Cutting an 11-site piece of the triangular lattice into fragments: lower bounds in the Hubbard model

The sites, with one orbital each, lie on a triangular grid:

   1   2   3   4
 5   6       7   8
       9  10
        11

The 16 nearest-neighbour bonds are 1–2–3–4, 5–6, 7–8, 9–10–11, 1–5, 1–6, 2–6, 3–7, 4–7, 4–8, 6–9, 7–10 and 9–11. The Hamiltonian is H = −t Σ hᵢⱼ + U Σ nᵢ↑nᵢ↓, where hᵢⱼ = Σσ (c†ᵢσ cⱼσ + h.c.) hops along a bond. Here t = −1 and U = 12, so energies are in units of |t|.

We bound E₀, the lowest energy of this finite lattice model with 13 electrons, using interacting pieces of at most six sites.

Bounds are rounded outwards (lower ones down, upper ones up). Gaps and percentages come from the printed numbers.

From above, the best determinant found gives 18.573 and a Lanczos vector of spin 1/2 over 152,460 determinants gives E₀ ≤ 16.386, with a hopping energy of −9.75. For a lower bound, put xᵢ = nᵢ − 1 and qᵢ = xᵢ²/2. Since Σxᵢ = 2, the on-site terms equal 12Σqᵢ + 12, and any multiple μ(Σxᵢ − 2) can be subtracted. If H is cut into pieces, E₀ is at least the sum of their lowest eigenvalues, each taken over all electron numbers N and spins S (Anderson's bound).

Start with the bonds. Each term is shared equally among those of the 16 pieces that contain it. Here μ = 5.4, which leaves a constant of 22.8. Like pieces share a row.

piece | how many | N, S | energy ≥
h₁₂ + 4(q₁ + q₂) − 1.8(x₁ + x₂) | 4 | 2, 0 | −0.829
h₁₅ + 4q₁ + 6q₅ − 1.8x₁ − 2.7x₅ | 4 | 3, 1/2 | −0.752
h₁₆ + 4q₁ + 3q₆ − 1.8x₁ − 1.35x₆ | 6 | 2, 0 | −0.916
h₅₆ + 6q₅ + 3q₆ − 2.7x₅ − 1.35x₆ | 2 | 2, 0 | −0.807

So E₀ ≥ 22.8 − 4×0.829 − 4×0.752 − 6×0.916 − 2×0.807 = 9.366. The pieces' ground states disagree: ⟨q₁⟩ is 0.073 in {1, 2} but 0.262 in {1, 5} (the symmetry-averaged trial state has 0.126). Moving a little of a term to the piece where it contributes the higher energy raises the sum.

The next table tunes the shares, then adds a free-electron piece that spans the whole graph (its minimum is −Σ|one-electron levels|), and then lets overlapping pieces trade terms Sᵢ·Sⱼ, xᵢxⱼ and longer hops that cancel in the sum. Each entry has its own tuned μ. A piece that lies inside a larger one is dropped. A linking piece is a bond that those rings miss, with its neighbours if that makes at most six.

pieces | how many | sites in each | equal | tuned | free piece | trades | gap/hopping energy | seconds
bonds | 16 | 2 | 9.40 | 9.68 | 11.20 | 11.20 | 53% | 0.6
stars (a site and its neighbours) | 6 | 4–5 | 14.46 | 15.44 | 15.44 | 15.48 | 9.3% | 1.5
connected triples | 23 | 3 | 11.46 | 13.46 | 13.46 | 13.78 | 27% | 3.2
connected sets of four | 35 | 4 | 12.18 | 15.21 | 15.21 | 15.33 | 11% | 13
fused triangles (joined in pairs where they share a bond) with linking pieces | 6 | 2–6 | 13.32 | 14.68 | 14.68 | 14.71 | 17% | 4.1

For the stars, the three steps remove 51%, 0% and 2% of the equal shares' gap.

Here is a whole certificate on the stars, with the shares from the column “tuned” rounded. Here μ = 3.7, which leaves a constant of 19.4. Copies are images under the symmetry (1↔4, 2↔3, 5↔8, 6↔7, 9↔10). A piece's slack is its mean in the symmetry-averaged trial state less its bound.

piece | copies | N, S | energy ≥ | slack
0.3h₁₂ + 0.05h₁₆ + 0.5h₂₃ + 0.25h₂₆ + 1.15q₁ + 5.1q₂ + 2.4q₃ + 0.9q₆ − 0.4x₁ − 1.6x₂ − x₃ − 0.3x₆ | 2 | 5, 1/2 | −0.373 | 0.160
0.7h₁₂ + h₁₅ + h₅₆ + 0.95h₁₆ + 0.75h₂₆ + 0.65h₆₉ + 10.85q₁ + 4.5q₂ + 12q₅ + 10.5q₆ + 1.65q₉ − 3.3x₁ − 1.1x₂ − 3.7x₅ − 3.25x₆ − 0.35x₉ | 2 | 5, 1/2 | −1.164 | 0.209
0.35h₆₉ + 0.5h₉,₁₀ + 0.7h₉,₁₁ + 0.3h₁₀,₁₁ + 0.6q₆ + 7.3q₉ + 3.05q₁₀ + 6q₁₁ − 0.15x₆ − 2.5x₉ − 0.85x₁₀ − 1.85x₁₁ | 2 | 4, 1 | −0.472 | 0.133

So E₀ ≥ 19.4 − 2×0.373 − 2×1.164 − 2×0.472 = 15.382. The slacks of all copies add up to 1.004, which is this certificate's gap, and 42% of that lies in the piece on {1, 2, 5, 6, 9} and its image. The best entry in the table of all the cuts gives 15.48 ≤ E₀ ≤ 16.386.